An organic radical with 9 nuclei, in a field

An electron spin 1/2 has H = 300 Sᶻ + Σ A S·I (model values, MHz) with 4 × ¹⁴N (I = 1, A = 60), 3 × ¹H (I = 1/2, A = 30) and 2 × ¹H (I = 1/2, A = 6). Bound the lowest energy E at M = Sᶻ + Σ Iᶻ = −3, 0 and 2.

Bounds are rounded outwards (lower ones down, upper ones up), and the pieces' minima and the coefficients in Hψ/ψ are rounded down. Gains and percentages come from the printed bounds.

A star of bonds has no sign problem, so by Perron–Frobenius each group's total spin K is maximal in the lowest state, K = (4, 3/2, 1). Give each a piece A S·K + βSᶻ − μm, with m = Sᶻ + Kᶻ. These sum to H − μM if Σβ = 300 + 2μ, and then E ≥ μM + the sum of their minima. Their lower Breit–Rabi levels are −A/4 − μm − ½√(A²(K+½)² + 2Aβm + β²), or AK/2 ± β/2 − μm in the stretched states m = ±(K+½). With μ = 0, β = (191, 92, 17) gives E ≥ −232.716 − 73.803 − 12.363 = −318.882 at every M.

Barta's bound is E ≥ min Hψ/ψ for any ψ > 0, with the off-diagonal elements made negative. View a group as 2K qubits with n up, and take ψ = Π zⁿ. To the diagonal energy, flip-flops add −Σ|A|z(2K − n)/2 with the electron up, and −Σ|A|n/(2z) with it down.

M = −3. The basis state Sᶻ = −1/2, Kᶻ = (0, −3/2, −1) gives E ≤ −(300 − 30×3/2 − 6×1)/2 = −124.5. With μ = −21 the minima are:
  A = 60, β = 212, at m = −3/2: −15 − 31.5 − ½√(270² − 38160 + 212²) ≥ −187.642
  A = 30, β = 60, at m = −1: −7.5 − 21 − ½√(60² − 3600 + 60²) ≥ −58.500
  A = 6, β = −14, at m = −3/2 (stretched): 3 + 7 − 31.5 ≥ −21.500
So E ≥ −187.642 − 58.500 − 21.500 + 63 = −204.642. With z = (1.06, 0.345, 1), Hψ/ψ is at least:
  electron up, Σn = 3: −271.425 + 61.8n₁ + 20.175n₂ + 6n₃, least at (0, 1, 2): −239.25
  electron down, Σn = 4: −4.5 − 58.302n₁ − 58.479n₂ − 6n₃, least at (1, 3, 0): −238.239
So E ≥ −239.25 by Barta. Diagonalizing 20 states certifies [−194.515, −194.514], with ⟨Kᶻ⟩ ≈ (−0.54, −1.18, −0.99).

M = 0. The basis state Sᶻ = −1/2, Kᶻ = (3, −3/2, −1) gives E ≤ −(300 + 60×3 − 30×3/2 − 6×1)/2 = −214.5. With μ = −14.5 the minima are:
  A = 60, β = 190, at m = 5/2: −15 + 36.25 − ½√(270² + 57000 + 190²) ≥ −182.466
  A = 30, β = 88, at m = −1: −7.5 − 14.5 − ½√(60² − 5280 + 88²) ≥ −60.936
  A = 6, β = −7, at m = −1/2: −1.5 − 7.25 − ½√(9² + 42 + 7²) ≥ −15.308
So E ≥ −182.466 − 60.936 − 15.308 = −258.71. With z = (1.9, 1, 1), Hψ/ψ is at least:
  electron up, Σn = 6: −502.5 + 87n₁ + 30n₂ + 6n₃, least at (1, 3, 2): −313.5
  electron down, Σn = 7: −4.5 − 45.79n₁ − 30n₂ − 6n₃, least at (7, 0, 0): −325.03
So E ≥ −325.03 by Barta. Diagonalizing 24 states certifies [−250.740, −250.739], with ⟨Kᶻ⟩ ≈ (2.15, −0.75, −0.99).

M = 2. The basis state Sᶻ = −1/2, Kᶻ = (4, −1/2, −1) gives E ≤ −(300 + 60×4 − 30×1/2 − 6×1)/2 = −259.5. With μ = −13 the minima are:
  A = 60, β = 178, at m = 7/2: −15 + 45.5 − ½√(270² + 74760 + 178²) ≥ −181.246
  A = 30, β = 101, at m = 0: −7.5 − ½√(60² + 101²) ≥ −66.239
  A = 6, β = −5, at m = −3/2 (stretched): 3 + 2.5 − 19.5 ≥ −14.000
So E ≥ −181.246 − 66.239 − 14.000 − 26 = −287.485. With z = (3.2, 7.4, 1), Hψ/ψ is at least:
  electron up, Σn = 8: −1102.5 + 126n₁ + 126n₂ + 6n₃, least at (6, 0, 2): −334.5
  electron down, Σn = 9: −4.5 − 39.375n₁ − 17.028n₂ − 6n₃, least at (8, 1, 0): −336.528
So E ≥ −336.528 by Barta. Diagonalizing 23 states certifies [−279.62, −279.61], with ⟨Kᶻ⟩ ≈ (3.37, 0.07, −0.99).

Each bound's distance from the upper end of E's enclosure, relative to that end's gain below the basis state. The last two bounds optimize a log ψ that is quadratic in the n's:
M | gain | pieces | Barta | quadratic, lower | quadratic, upper
−3 | 70.014 | 14% | 64% | −194.535 (0.030%) | −194.514 (<0.01%)
0 | 36.239 | 22% | 205% | −251.95 (3.3%) | −250.720 (0.052%)
2 | 20.11 | 39% | 283% | −283.09 (17%) | −279.48 (0.65%)